Raising a lower bound with many small moment matrices: 8 electrons in 7 orbitals of the molecule C1=CS[SiH2]1

The molecule C₂H₄SSi (SMILES C1=CS[SiH2]1, with its heavy atoms numbered from the left). Bond lengths in Å: C1–C2 1.34; C1–Si 1.87. We keep 8 electrons in 7 localized RHF/cc-pVDZ orbitals, and freeze the other 38. Filled in the mean field: 1 = σ(C1–C2), 2 = σ(C1–Si), 3 = π(C1–C2), 4 = p(S). Empty: 5 = π*(C1–C2), 6 = σ*(C1–Si), 7 = σ*(C1–C2).

Let a_p and b_p remove an up and a down electron from orbital p, and E_pq = a_p†a_q + b_p†b_q. Then H = Σ h_pq E_pq + ½ Σ (pq|rs) (E_pq E_rs − δ_qr E_ps) is defined by these rounded integrals, with h_pq = h_qp and (pq|rs) = (qp|rs) = (rs|pq). Any others are set to zero. That can drop small repulsion integrals, apart from their mean field, which we add to h. With that and the rounding, this H is only a model of the active space. Energies are in millihartree.
h11 = −3899, h22 = −3189, h33 = −3003, h44 = −2195, h55 = −2734, h66 = −2250, h77 = −2608, h12 = −209, h16 = −45, h17 = −109, h26 = −397, h27 = −109, h34 = −58, h35 = −107, h45 = 164, h67 = −15
(11|11) = 762, (11|22) = 409, (11|33) = 511, (11|44) = 243, (11|55) = 511, (11|66) = 362, (11|77) = 680, (22|22) = 607, (22|33) = 380, (22|44) = 215, (22|55) = 373, (22|66) = 479, (22|77) = 420, (33|33) = 445, (33|44) = 234, (33|55) = 450, (33|66) = 330, (33|77) = 492, (44|44) = 448, (44|55) = 252, (44|66) = 215, (44|77) = 241, (55|55) = 490, (55|66) = 327, (55|77) = 517, (66|66) = 431, (66|77) = 371, (77|77) = 664
(12|12) = 17, (13|13) = 64, (15|15) = 24, (16|16) = 13, (17|17) = 144, (23|23) = 25, (25|25) = 21, (26|26) = 105, (27|27) = 21, (34|34) = 7, (35|35) = 127, (36|36) = 10, (37|37) = 27, (45|45) = 18, (56|56) = 12, (57|57) = 40, (67|67) = 17
(11|12) = 7, (11|16) = 5, (11|17) = −6, (11|26) = 100, (11|27) = 34, (11|35) = −8, (11|45) = −47, (11|67) = 4, (22|12) = 28, (22|16) = 22, (22|17) = 77, (22|26) = 77, (22|27) = 5, (22|34) = −13, (22|35) = 97, (22|45) = −31, (22|67) = 4, (33|12) = 10, (33|16) = 4, (33|17) = 8, (33|26) = 75, (33|27) = 18, (33|35) = 10, (33|45) = −40, (44|12) = 10, (44|17) = −21, (44|26) = −5, (44|27) = 10, (44|34) = 9, (44|35) = −32, (44|45) = 42, (44|67) = 6, (55|12) = 6, (55|17) = −14, (55|26) = 83, (55|27) = 17, (55|34) = 4, (55|35) = −17, (55|45) = −43, (66|12) = 19, (66|16) = 15, (66|17) = 66, (66|26) = 49, (66|27) = 4, (66|34) = −10, (66|35) = 75, (66|45) = −21, (77|12) = 5, (77|16) = 3, (77|17) = 3, (77|26) = 111, (77|27) = 25, (77|45) = −48
(12|16) = 13, (12|17) = 12, (12|26) = 7, (12|27) = 13, (12|35) = 10, (12|67) = 12, (13|15) = −5, (13|23) = 15, (13|25) = 17, (13|36) = 4, (13|47) = −6, (13|56) = 9, (13|57) = 45, (14|15) = −3, (14|37) = −4, (15|23) = 8, (15|25) = 5, (15|36) = 4, (15|37) = 25, (15|56) = 4, (15|57) = −5, (16|17) = 4, (16|26) = 3, (16|27) = 11, (16|35) = 5, (16|67) = 13, (17|26) = 42, (17|27) = −9, (17|34) = −18, (17|35) = 103, (17|45) = −3, (17|67) = −3, (23|24) = −3, (23|25) = 22, (23|36) = 8, (23|37) = 9, (23|46) = −3, (23|56) = 13, (23|57) = 9, (24|25) = −4, (25|36) = 10, (25|37) = 6, (25|46) = −3, (25|56) = 14, (25|57) = 12, (26|34) = −8, (26|35) = 42, (26|45) = −16, (26|67) = −4, (27|34) = 3, (27|35) = −10, (27|67) = 16, (34|35) = −23, (35|45) = −4, (35|67) = −5, (36|37) = 5, (36|56) = 9, (36|57) = 4, (37|56) = 5, (47|57) = −5, (56|57) = 7

E₀ is the lowest energy of this finite-basis H for 8 electrons with total spin 0. ⟨H⟩ is linear in the moments γ_pq = ⟨E_pq⟩ and Γ(pq|rs) = ⟨E_pq E_rs⟩ − δ_qr γ_ps, the spin-free one- and two-electron reduced density matrices (RDMs). As H is real, we can take the state to be real, with γ_pq = γ_qp and Γ(pq|rs) = Γ(rs|pq) = Γ(qp|sr). Minimizing ⟨H⟩ over all values of the moments that meet a chosen set of necessary conditions is a semidefinite program, and gives a lower bound (the variational 2-RDM method, or bootstrap).

Our operators are the excitations E_pq, the triplet excitations M_pq = √6 b_p†a_q, the singlet pairs S_pq = b_q a_p + b_p a_q, the triplet pairs T_pq = √6 a_q a_p, the hole pairs S† and T†, and c_p = √2 a_p and c†. The square roots only clear fractions. Averaging a state over all directions of its spin leaves γ and Γ unchanged, so we always do so, for trial states too. Then γ and Γ determine the averages of our operators' products. Normal ordering gives
⟨S_pq†S_rs⟩ = Γ(pr|qs) + Γ(ps|qr)
⟨T_pq†T_rs⟩ = Γ(pr|qs) − Γ(ps|qr)
For holes, add 2δ_pq w_rs + 2δ_rs w_pq − δ_ps w_rq − δ_rq w_ps to each Γ(pq|rs), where w = δ − γ.

The N-representability conditions that we impose are:
- Sum rules, two for the number of electrons and one for the total spin: Σ γ_pp = 8, Σ_r Γ(pq|rr) = 7γ_pq and Σ_r Γ(pr|rq) = −2γ_pq.
- Box bounds: 0 ≤ γ_pp ≤ 2, 0 ≤ Γ(pp|qq) ≤ 4, and any other γ is within ±1 and Γ within ±2.
- ⟨A†A⟩ ≥ 0 for each single operator A above.
- The square O†O has ⟨O†O⟩ ≥ 0 for every real combination O of the operators in a chosen basis, so that their moment matrix ⟨A†B⟩ is positive semidefinite. It has a block for each type of operator, and the constant 1 counts as type E. Complete blocks give the P (S, T), Q (S†, T†) and G (E, M) conditions.

This H is small enough to diagonalize, so we do that first. To make a trial state, we take the main kets of the exact lowest state, and optimize and round their amplitudes. This trial state, which we don't normalize, gives an upper bound. In its kets, pq creates the singlet pair a_p†b_q† + a_q†b_p†, and pp creates a_p†b_p†.
ψ = 500|11 22 33 44⟩ − 79|11 22 44 55⟩ − 37|11 33 44 66⟩ − 26|22 33 44 77⟩ − 14|17 22 35 44⟩ + 11|13 22 44 57⟩ − 8|11 22 34 55⟩ + 8|11 23 44 56⟩ − 7|11 22 33 55⟩ − 7|11 22 44 77⟩ + 7|11 44 55 66⟩ + 7|22 44 55 77⟩ − 6|11 22 35 44⟩ + 6|11 26 33 45⟩ − 6|11 26 35 44⟩ − 6|11 33 44 55⟩ − 6|22 33 44 55⟩ + 5|11 27 35 44⟩ − 4|11 33 44 77⟩ + 4|12 33 44 67⟩ − 4|17 26 33 44⟩ − 3|12 33 44 77⟩ + 2|17 26 44 55⟩ + 2|17 35 44 66⟩ + 2|33 44 66 77⟩ + |26 35 44 77⟩
Its energy is U ≈ −14627.804, and its correlation energy, counted from its first ket, is 60. The orbitals hold 1.99, 1.98, 1.94, 2.00, 0.06, 0.01 and 0.01 electrons, each rounded separately. By the gap we mean U minus the lower bound, and by a gain or loss a rise or fall of the lower bound. We also solve with complete blocks beforehand, and use that bound and E₀ to judge our progress and decide when to stop.

We start with these operators in the basis:
Complete blocks: E, M, T
The bound is then −14640.77.

Small matrices are cheaper than large ones, so instead of enlarging that basis we now choose small sets of operators of one type, and require each set's own moment matrix to be positive semidefinite. Sets may overlap. A step can start a new set, extend one, or merge two, and its cost is the number of new entries below the diagonal. At each step we look for moves that would rule out the current minimizer, and shortlist them by cheap estimates that use ψ. We try each candidate by solving again, and keep the one that gains most for its cost. Those that we show or work through are picked afterwards: the best of each sort of move, and a random sample of the others. Choices are made before rounding, and ties or very near ties are broken arbitrarily. Gains, losses and computed bounds follow from the rounded gaps, so a very small gain or loss shows as zero. Moments, matrix entries, weights and other diagnostics are each rounded from unrounded values, so they can disagree in the last digits, or show as zero when small. Numbers are computed in floating point unless they are called proved. Proved bounds are rounded outwards, and the windows between them come from the printed numbers, as do percentages. By the minimizer we mean the optimal moments, taken near their analytic centre if they aren't unique.

Step 1, showing only what we keep:
step | gap | choice | cost | gain
1 | 12.97 | start {S22†, S55†, S66†} | 3 | 1.49

The dual solution is a certificate: it writes ⟨H⟩ as the bound plus nonnegative terms, such as weighted squares. A term's slack is its value in ψ, so the slacks add up to the gap and show where the bound, or ψ, falls short. In a tight certificate, an operator's square can therefore have a large weight only if the operator nearly annihilates ψ. A certificate's split into squares isn't unique, so squares that we quote in different places can come from different splits.

Step 2. The gap is 11.48. We try 18 candidates, and show 7.
Slack in each block or other part of the certificate, leaving out any that rounds to zero: single operators 0.2, E 6.6, M 4.2, S† 0.4, T 0.1.
Terms with most slack, taking at most one from each block: the square of E27 + 0.31 E67 + 0.28 E12 + 0.25 E76 + … with weight 91 has 1.1; the square of M36 + 0.97 M56 + 0.91 M15 + 0.87 M25 + … with weight 7.8 has 0.8; the square of S22† + 0.09 S66† + 0.04 S55† with weight 105 has 0.44.
The off-diagonal moments that lower the minimizer's energy most, relative to ψ, are Γ(17|17) = −0.16 (−0.10 in ψ; coefficient 144 in ⟨H⟩, counting every term with this moment), Γ(35|35) = −0.339 (−0.306 in ψ; coefficient 127 in ⟨H⟩) and Γ(26|26) = −0.18 (−0.15 in ψ; coefficient 105 in ⟨H⟩).
The minimizer has Γ(23|25) = −0.014 (0.000 in ψ; coefficient 44 in ⟨H⟩) and Γ(26|26) = −0.18 (−0.15 in ψ; coefficient 105 in ⟨H⟩). For A = S22†, B = S35† and C = S66†,
⟨A†A⟩ = 4 − 4γ22 + 2Γ(22|22) = 0.040
⟨A†B⟩ = 2Γ(23|25) = −0.028, ⟨B†B⟩ = 2 − γ33 − γ55 + Γ(33|55) + Γ(35|53) = 0.013
⟨A†C⟩ = 2Γ(26|26) = −0.37, ⟨B†C⟩ = 2Γ(36|56) = −0.01, ⟨C†C⟩ = 4 − 4γ66 + 2Γ(66|66) = 3.95
So O = A + 0.9B + 0.1C has ⟨O†O⟩ = −0.036, against 0.016 in ψ.
candidate | a violated O | ⟨O†O⟩ | in ψ | cost | gain
add S33† to {S22†, S55†, S66†} | S33† + 0.8 S22† + 0.2 S55† + 0.1 S66† | −0.093 | 0.012 | 3 | 0.78
add S35† to {S22†, S55†, S66†} | S22† + 0.9 S35† + 0.1 S66† | −0.036 | 0.016 | 3 | 0.16
add S45† to {S22†, S55†, S66†} | S45† − 0.8 S22† − 0.07 S66† | −0.0066 | 0.0021 | 3 | 0.05
add S77† to {S22†, S55†, S66†} | S22† + 0.1 S66† + 0.1 S77† | −0.017 | 0.037 | 3 | 1.64
start {S11†, S66†, S77†} | S11† + 0.1 S66† + 0.1 S77† | −0.019 | 0.049 | 3 | 1.04
start {S22†, S35†} | S35† + 0.6 S22† | −0.0065 | 0.024 | 1 | 0.01
start {S33†, S55†, S66†} | S33† + 0.2 S55† + 0.07 S66† | −0.021 | 0.027 | 3 | 0.35
We add S77† to {S22†, S55†, S66†}.

Step 3. The gap is 9.84. We try 18 candidates, and show 7.
The minimizer has Γ(23|25) = −0.016 (0.000 in ψ; coefficient 44 in ⟨H⟩). For A = S35† and B = S22†,
⟨A†A⟩ = 2 − γ33 − γ55 + Γ(33|55) + Γ(35|53) = 0.014
⟨A†B⟩ = 2Γ(23|25) = −0.032, ⟨B†B⟩ = 4 − 4γ22 + 2Γ(22|22) = 0.041
So O = A + 0.7B has ⟨O†O⟩ = −0.011, against 0.027 in ψ.
candidate | a violated O | ⟨O†O⟩ | in ψ | cost | gain
add S11† to {S22†, S55†, S66†, S77†} | S11† + 0.7 S22† + 0.1 S66† + 0.1 S77† | −0.055 | 0.018 | 4 | 1.28
add S44† to {S22†, S55†, S66†, S77†} | S44† + 0.04 S55† | −0.0059 | 0.0026 | 4 | 0.29
add S45† to {S22†, S55†, S66†, S77†} | S45† − 0.8 S22† − 0.07 S66† − 0.03 S77† | −0.0081 | 0.0042 | 4 | 0.06
start {S11†, S33†, S55†} | S33† + 0.7 S11† + 0.2 S55† | −0.026 | 0.014 | 3 | 0.22
start {S22†, S35†} | S35† + 0.7 S22† | −0.011 | 0.027 | 1 | 0.02
start {S22†, S35†, S44†} | S35† + 0.7 S22† − 0.7 S44† | −0.023 | 0.028 | 3 | 0.04
start {S44†, S55†} | S44† + 0.04 S55† | −0.0059 | 0.0026 | 1 | 0.29
We add S11† to {S22†, S55†, S66†, S77†}.

Step 4. The gap is 8.56. We try 18 candidates, and show 5.
The minimizer has Γ(36|36) = −0.14 (0.00 in ψ; coefficient 10 in ⟨H⟩) and Γ(35|35) = −0.338 (−0.306 in ψ; coefficient 127 in ⟨H⟩). For A = S33†, B = S55† and C = S66†,
⟨A†A⟩ = 4 − 4γ33 + 2Γ(33|33) = 0.117
⟨A†B⟩ = 2Γ(35|35) = −0.675, ⟨B†B⟩ = 4 − 4γ55 + 2Γ(55|55) = 3.83
⟨A†C⟩ = 2Γ(36|36) = −0.28, ⟨B†C⟩ = 2Γ(56|56) = 0.01, ⟨C†C⟩ = 4 − 4γ66 + 2Γ(66|66) = 3.95
So O = A + 0.2B + 0.07C has ⟨O†O⟩ = −0.019, against 0.027 in ψ.
candidate | a violated O | ⟨O†O⟩ | in ψ | cost | gain
add S33† to {S11†, S22†, S55†, S66†, S77†} | S33† + 0.8 S22† + 0.2 S55† + 0.1 S66† | −0.086 | 0.012 | 5 | 1.41
start {S33, S55, S66} | S55 + 0.9 S66 + 0.2 S33 | −0.046 | 0.035 | 3 | 0.09
start {S44†, S55†} | S44† + 0.04 S55† | −0.0067 | 0.0026 | 1 | 0.33
start {T17†, T35†} | T17† + 0.8 T35† | −0.0018 | 0.0022 | 1 | 0.01
start {T17†, T45†} | T45† + 0.8 T17† | −0.0025 | 0.0025 | 1 | 0.02
We start {S44†, S55†}.

Step 5. The gap is 8.23. We try 18 candidates, and show 6.
Terms with most slack: the square of E13 + 0.9 E25 + 0.89 E37 + 0.82 E57 + … with weight 36 has 0.8; the square of S22† + 0.68 S11† + 0.1 S66† + 0.07 S77† + … with weight 73 has 0.8; the square of M36 − 0.87 M42 + 0.85 M56 + 0.84 M25 + … with weight 8.5 has 0.7.
Off the diagonal, the energy is lowered most by Γ(17|17) = −0.138 (−0.104 in ψ; coefficient 144 in ⟨H⟩), Γ(35|35) = −0.338 (−0.306 in ψ; coefficient 127 in ⟨H⟩), Γ(26|26) = −0.176 (−0.147 in ψ; coefficient 105 in ⟨H⟩) and Γ(22|35) = −0.047 (−0.039 in ψ; coefficient 194 in ⟨H⟩).
The minimizer has Γ(23|25) = −0.016 (0.000 in ψ; coefficient 44 in ⟨H⟩). For A = S35† and B = S22†,
⟨A†A⟩ = 2 − γ33 − γ55 + Γ(33|55) + Γ(35|53) = 0.015
⟨A†B⟩ = 2Γ(23|25) = −0.033, ⟨B†B⟩ = 4 − 4γ22 + 2Γ(22|22) = 0.038
So O = A + 0.7B has ⟨O†O⟩ = −0.013, against 0.027 in ψ.
candidate | a violated O | ⟨O†O⟩ | in ψ | cost | gain
add S33† to {S11†, S22†, S55†, S66†, S77†} | S33† + 0.8 S22† + 0.2 S55† + 0.1 S66† | −0.086 | 0.012 | 5 | 1.46
add S45† to {S11†, S22†, S55†, S66†, S77†} | S45† − 0.8 S22† + 0.3 S11† − 0.07 S66† | −0.0054 | 0.0022 | 5 | 0.03
add S33† to {S44†, S55†} | S33† + S44† + 0.2 S55† | −0.035 | 0.0039 | 2 | 0.07
start {S22, S33, S66} | S66 + 0.1 S22 + 0.1 S33 | −0.017 | 0.041 | 3 | 0.26
start {S22†, S35†} | S35† + 0.7 S22† | −0.013 | 0.027 | 1 | 0.02
start {S33†, S55†, S66†} | S33† + 0.2 S55† + 0.07 S66† | −0.018 | 0.027 | 3 | 0.26
We add S33† to {S11†, S22†, S55†, S66†, S77†}.

Step 6. The gap is 6.77. We try 18 candidates, and show 5.
The minimizer has Γ(67|67) = −0.006 (0.001 in ψ; coefficient 17 in ⟨H⟩), Γ(27|27) = −0.06 (−0.02 in ψ; coefficient 21 in ⟨H⟩), Γ(26|26) = −0.171 (−0.147 in ψ; coefficient 105 in ⟨H⟩), Γ(22|22) = 1.98, Γ(66|66) = 0.014 and Γ(77|77) = 0.009. For O = S66 + 0.7 S77 + 0.1 S22,
⟨O†O⟩ = 2Γ(66|66) + 0.98Γ(77|77) + 0.02Γ(22|22) + 2.8Γ(67|67) + 0.4Γ(26|26) + 0.28Γ(27|27) = 0.028 + 0.009 + 0.040 − 0.017 − 0.068 − 0.017 = −0.025, against 0.0077 in ψ.
candidate | a violated O | ⟨O†O⟩ | in ψ | cost | gain
merge {S44†, S55†} and {S11†, S22†, S33†, S55†, S66†, S77†} | S11† − 0.9 S44† + 0.3 S22† − 0.1 S33† + 0.07 S77† + 0.05 S66† | −0.010 | 0.0049 | 5 | 0.06
add S35† to {S44†, S55†} | S44† − 0.6 S35† + 0.03 S55† | −0.010 | 0.0061 | 2 | 0.07
add S45† to {S44†, S55†} | S45† + 0.8 S44† | −0.0034 | 0.0016 | 2 | 0.11
start {S22, S66, S77} | S66 + 0.7 S77 + 0.1 S22 | −0.025 | 0.0077 | 3 | 0.17
start {S12†, S33†, S55†} | S12† + 0.9 S33† + 0.17 S55† | −0.015 | 0.0045 | 3 | 0.04
We start {S22, S66, S77}.

Step 7. The gap is 6.60. We try 19 candidates, and show 7.
The minimizer has Γ(15|25) = −0.024 (0.000 in ψ; coefficient 10 in ⟨H⟩) and Γ(35|35) = −0.330 (−0.306 in ψ; coefficient 127 in ⟨H⟩). For A = S12†, B = S33† and C = S55†,
⟨A†A⟩ = 2 − γ11 − γ22 + Γ(11|22) + Γ(12|21) = 0.006
⟨A†B⟩ = 2Γ(13|23) = −0.0054, ⟨B†B⟩ = 4 − 4γ33 + 2Γ(33|33) = 0.121
⟨A†C⟩ = 2Γ(15|25) = −0.049, ⟨B†C⟩ = 2Γ(35|35) = −0.660, ⟨C†C⟩ = 4 − 4γ55 + 2Γ(55|55) = 3.83
So O = A + 0.9B + 0.17C has ⟨O†O⟩ = −0.014, against 0.0045 in ψ.
candidate | a violated O | ⟨O†O⟩ | in ψ | cost | gain
merge {S44†, S55†} and {S11†, S22†, S33†, S55†, S66†, S77†} | S11† − 0.9 S44† + 0.5 S22† − 0.2 S33† + 0.07 S66† + 0.07 S77† | −0.011 | 0.0082 | 5 | 0.06
add S45† to {S44†, S55†} | S45† + 0.9 S44† | −0.0048 | 0.0017 | 2 | 0.13
add S12† to {S11†, S22†, S33†, S55†, S66†, S77†} | S12† + 0.9 S33† + 0.17 S55† | −0.014 | 0.0045 | 6 | 0.10
start {S33, S55, S66} | S55 + 0.7 S66 + 0.2 S33 | −0.025 | 0.026 | 3 | 0.05
start {S12†, S33†, S55†} | S12† + 0.9 S33† + 0.17 S55† | −0.014 | 0.0045 | 3 | 0.03
start {S22†, S35†, S66†} | S22† + 0.8 S35† + 0.1 S66† | −0.022 | 0.013 | 3 | 0.08
start {S35†, S44†} | S44† − 0.6 S35† | −0.0055 | 0.0075 | 1 | 0.01
We add S45† to {S44†, S55†}.

Step 8. The gap is 6.47. We try 18 candidates, and show 6.
candidate | a violated O | ⟨O†O⟩ | in ψ | cost | gain
merge {S11†, S22†, S33†, S55†, S66†, S77†} and {S44†, S45†, S55†} | S44† + 0.9 S33† + 0.2 S55† + 0.02 S45† | −0.036 | 0.0081 | 10 | 0.09
add S11 to {S22, S66, S77} | S77 + 0.9 S66 + 0.1 S11 + 0.1 S22 | −0.017 | 0.013 | 3 | 0.14
add S35† to {S11†, S22†, S33†, S55†, S66†, S77†} | S22† + 0.8 S35† + 0.1 S66† | −0.020 | 0.013 | 6 | 0.16
add S44† to {S11†, S22†, S33†, S55†, S66†, S77†} | S44† + 0.9 S33† + 0.2 S55† | −0.036 | 0.0081 | 6 | 0.07
start {S33, S55, S77} | S55 + 0.9 S77 + 0.2 S33 | −0.028 | 0.022 | 3 | 0.10
start {T15†, T25†, T46†} | T46† − 0.4 T25† − 0.2 T15† | −0.0025 | 0.0035 | 3 | 0.04
We add S11 to {S22, S66, S77}.

Step 9. The gap is 6.33. We try 18 candidates, and show 5.
The minimizer has Γ(37|37) = −0.073 (−0.03 in ψ; coefficient 27 in ⟨H⟩), Γ(17|17) = −0.127 (−0.104 in ψ; coefficient 144 in ⟨H⟩), Γ(11|11) = 1.98, Γ(13|13) = 0.01, Γ(33|33) = 1.92 and Γ(77|77) = 0.0094. For O = S77 + 0.06 S11 + 0.04 S33,
⟨O†O⟩ = 2Γ(77|77) + 0.0072Γ(11|11) + 0.0032Γ(33|33) + 0.24Γ(17|17) + 0.16Γ(37|37) + 0.0096Γ(13|13) = 0.0188 + 0.0143 + 0.0061 − 0.0305 − 0.0117 + 0.0001 = −0.0029, against 0.0035 in ψ.
candidate | a violated O | ⟨O†O⟩ | in ψ | cost | gain
merge {S11†, S22†, S33†, S55†, S66†, S77†} and {S44†, S45†, S55†} | S44† + 0.9 S33† + 0.2 S55† + 0.02 S45† | −0.038 | 0.0081 | 10 | 0.09
add S33 to {S11, S22, S66, S77} | S77 + 0.06 S11 + 0.04 S33 + 0.02 S22 | −0.0050 | 0.0039 | 4 | 0.22
add S35 to {S11, S22, S66, S77} | S66 + 0.6 S35 + 0.1 S22 | −0.012 | 0.0092 | 4 | 0.03
add S12† to {S11†, S22†, S33†, S55†, S66†, S77†} | S12† + S33† + 0.2 S55† | −0.012 | 0.0084 | 6 | 0.11
start {S33, S55, S77} | S55 + 0.8 S77 + 0.2 S33 | −0.025 | 0.019 | 3 | 0.10
We add S33 to {S11, S22, S66, S77}.

Step 10. The gap is 6.11. We try 18 candidates, and show 5.
Off the diagonal, the energy is lowered most by Γ(35|35) = −0.330 (−0.306 in ψ; coefficient 127 in ⟨H⟩), Γ(17|17) = −0.125 (−0.104 in ψ; coefficient 144 in ⟨H⟩), Γ(26|26) = −0.170 (−0.147 in ψ; coefficient 105 in ⟨H⟩) and γ17 = 0.008 (0.002 in ψ; coefficient −218 in ⟨H⟩).
The minimizer has γ66 = 0.019 (0.015 in ψ) and γ55 = 0.071 (0.061 in ψ). For A = T46†, B = T25† and C = T15†,
⟨A†A⟩ = 6 − 3γ44 − 3γ66 + Γ(44|66) − Γ(46|64) = 0.0047
⟨A†B⟩ = Γ(24|56) − Γ(26|54) = 0.0139, ⟨B†B⟩ = 6 − 3γ22 − 3γ55 + Γ(22|55) − Γ(25|52) = 0.035
⟨A†C⟩ = Γ(14|56) − Γ(16|54) = 0.0011, ⟨B†C⟩ = −3γ12 + Γ(12|55) − Γ(15|52) = −0.013, ⟨C†C⟩ = 6 − 3γ11 − 3γ55 + Γ(11|55) − Γ(15|51) = 0.034
So O = A − 0.4B − 0.2C has ⟨O†O⟩ = −0.0020, against 0.0035 in ψ.
candidate | a violated O | ⟨O†O⟩ | in ψ | cost | gain
merge {S11†, S22†, S33†, S55†, S66†, S77†} and {S44†, S45†, S55†} | S44† + 0.9 S33† + 0.2 S55† + 0.01 S45† | −0.038 | 0.0081 | 10 | 0.10
add S55 to {S11, S22, S33, S66, S77} | S66 + 0.9 S55 + 0.2 S33 + 0.1 S22 | −0.064 | 0.017 | 5 | 0.56
add S44† to {S11†, S22†, S33†, S55†, S66†, S77†} | S44† + 0.9 S33† + 0.2 S55† | −0.038 | 0.0081 | 6 | 0.08
start {T15†, T25†, T46†} | T46† − 0.4 T25† − 0.2 T15† | −0.0020 | 0.0035 | 3 | 0.02
start {T17†, T35†} | T17† + 0.7 T35† | −0.0027 | 0.0020 | 1 | 0.02
We add S55 to {S11, S22, S33, S66, S77}.

Step 11. The gap is 5.55. We try 18 candidates, and show 8.
Terms with most slack: the square of E17 + 0.77 E35 + 0.43 E22 − 1.15 + … with weight 258 has 0.7; the square of M77 + 0.92 M11 − 0.81 M22 − 0.73 M66 + … with weight 21 has 0.44; the square of T17 + 0.52 T26 + 0.5 T35 − 0.08 T27 + … with weight 89 has 0.32.
candidate | a violated O | ⟨O†O⟩ | in ψ | cost | gain
merge {S11†, S22†, S33†, S55†, S66†, S77†} and {S44†, S45†, S55†} | S44† + 0.8 S33† + 0.2 S55† − 0.02 S45† | −0.027 | 0.014 | 10 | 0.09
add S35 to {S11, S22, S33, S55, S66, S77} | S66 + 0.7 S35 + 0.1 S22 | −0.028 | 0.012 | 6 | 0.09
add S35† to {S11†, S22†, S33†, S55†, S66†, S77†} | S22† + 0.8 S35† + 0.1 S66† | −0.025 | 0.013 | 6 | 0.18
add S33† to {S44†, S45†, S55†} | S44† + 0.8 S33† + 0.2 S55† | −0.027 | 0.014 | 3 | 0.07
start {S12†, S22†, S35†} | S35† + 0.8 S12† + 0.6 S22† | −0.015 | 0.025 | 3 | 0.04
start {T17†, T34†, T35†} | T17† + 0.7 T35† + 0.6 T34† | −0.0090 | 0.0020 | 3 | 0.13
start {T17†, T35†} | T17† + 0.7 T35† | −0.0053 | 0.0020 | 1 | 0.11
start {T17†, T35†, T45†} | T17† + 0.8 T35† + 0.7 T45† | −0.010 | 0.0022 | 3 | 0.15
We start {T17†, T35†}.

Step 12. The gap is 5.44. We try 18 candidates, and show 6.
The minimizer has γ66 = 0.020 (0.015 in ψ) and γ55 = 0.071 (0.061 in ψ). For A = T46† and B = T25†,
⟨A†A⟩ = 6 − 3γ44 − 3γ66 + Γ(44|66) − Γ(46|64) = 0.0048
⟨A†B⟩ = Γ(24|56) − Γ(26|54) = 0.0145, ⟨B†B⟩ = 6 − 3γ22 − 3γ55 + Γ(22|55) − Γ(25|52) = 0.032
So O = A − 0.4B has ⟨O†O⟩ = −0.0017, against 0.0030 in ψ.
candidate | a violated O | ⟨O†O⟩ | in ψ | cost | gain
merge {S11†, S22†, S33†, S55†, S66†, S77†} and {S44†, S45†, S55†} | S44† + 0.8 S33† + 0.2 S55† − 0.01 S45† | −0.027 | 0.014 | 10 | 0.09
add S44† to {S11†, S22†, S33†, S55†, S66†, S77†} | S44† + 0.8 S33† + 0.2 S55† | −0.027 | 0.014 | 6 | 0.06
add S33† to {S44†, S45†, S55†} | S44† + 0.8 S33† + 0.2 S55† | −0.027 | 0.014 | 3 | 0.06
add T26† to {T17†, T35†} | T17† + 0.8 T26† + 0.6 T35† | −0.0030 | 0.0031 | 2 | 0.07
start {S13†, S57†} | S13† + 0.08 S57† | −0.0012 | 0.00030 | 1 | 0.01
start {T25†, T46†} | T46† − 0.4 T25† | −0.0017 | 0.0030 | 1 | 0.03
We add T26† to {T17†, T35†}.

Step 13, showing only what we keep:
step | gap | choice | cost | gain
13 | 5.37 | start {S22†, S35†, S66†} | 3 | 0.12

We stop here, because the gap meets our target of 5.30. We did try 18 more candidates, which would have gained up to 0.09, but we leave them out. We end with 5 sets and 39 entries, for which the bound is −14633.05 and the gap is 5.25:
set | loss if removed
S11, S22, S33, S55, S66, S77 | 1.28
S11†, S22†, S33†, S55†, S66†, S77† | 2.53
S44†, S45†, S55† | 0.44
S22†, S35†, S66† | 0.12
T17†, T26†, T35† | 0.20
Merging all the sets of each type would take 54 entries and leave a gap of 5.10.

Completing every block, which gives all of P, Q and G, would leave a gap of 4.46. Adding the T1 and T2 conditions as well, ⟨O†O + OO†⟩ ≥ 0 for every cubic O, would leave 0.826.

The sum-of-squares certificate for the conditions that we chose, rounded to rational numbers and verified in exact arithmetic, proves E₀ ≥ −14633.06. These are some of its main squares:
weight | operator | slack
520 | E17 + 0.26 E35 + 0.17 E22 − 0.46 + … | 0.4
287 | E26 + 0.33 E77 + 0.3 E11 − 1.27 + … | 0.3
148 | E11 + 0.95 E77 − 0.46 E12 − 2.25 + … | 0.5
145 | E35 + 0.48 E22 + 0.42 E66 − 0.91 + … | 0.4
79 | M17 + 0.44 M35 + 0.3 M26 + 0.18 M45 + … | 0.1
49 | S22† + 0.32 S11† + 0.25 S33† + 0.09 S66† + … | 0.1
Since E17 puts an electron into the nearly full σ(C1–C2), it nearly annihilates ψ, and its square averages to only 0.019 there.
The sum E11 + E77 counts the electrons in σ(C1–C2) and σ*(C1–C2) together, and that number fluctuates much less than its parts: its variance is 0.0020 in ψ, against 0.021 for E77 alone.
The sum E11 + E77 counts the electrons in σ(C1–C2) and σ*(C1–C2) together, and that number fluctuates much less than its parts: its variance is 0.0020 in ψ, against 0.020 for E11 alone.

With the trial state, we have proved −14633.06 ≤ E₀ ≤ −14627.80, a window of 5.26, or 8.8% of ψ's correlation energy. Our earlier diagonalization gave E₀ ≈ −14628.51, so the lower bound is off by 4.55 and the upper by 0.71.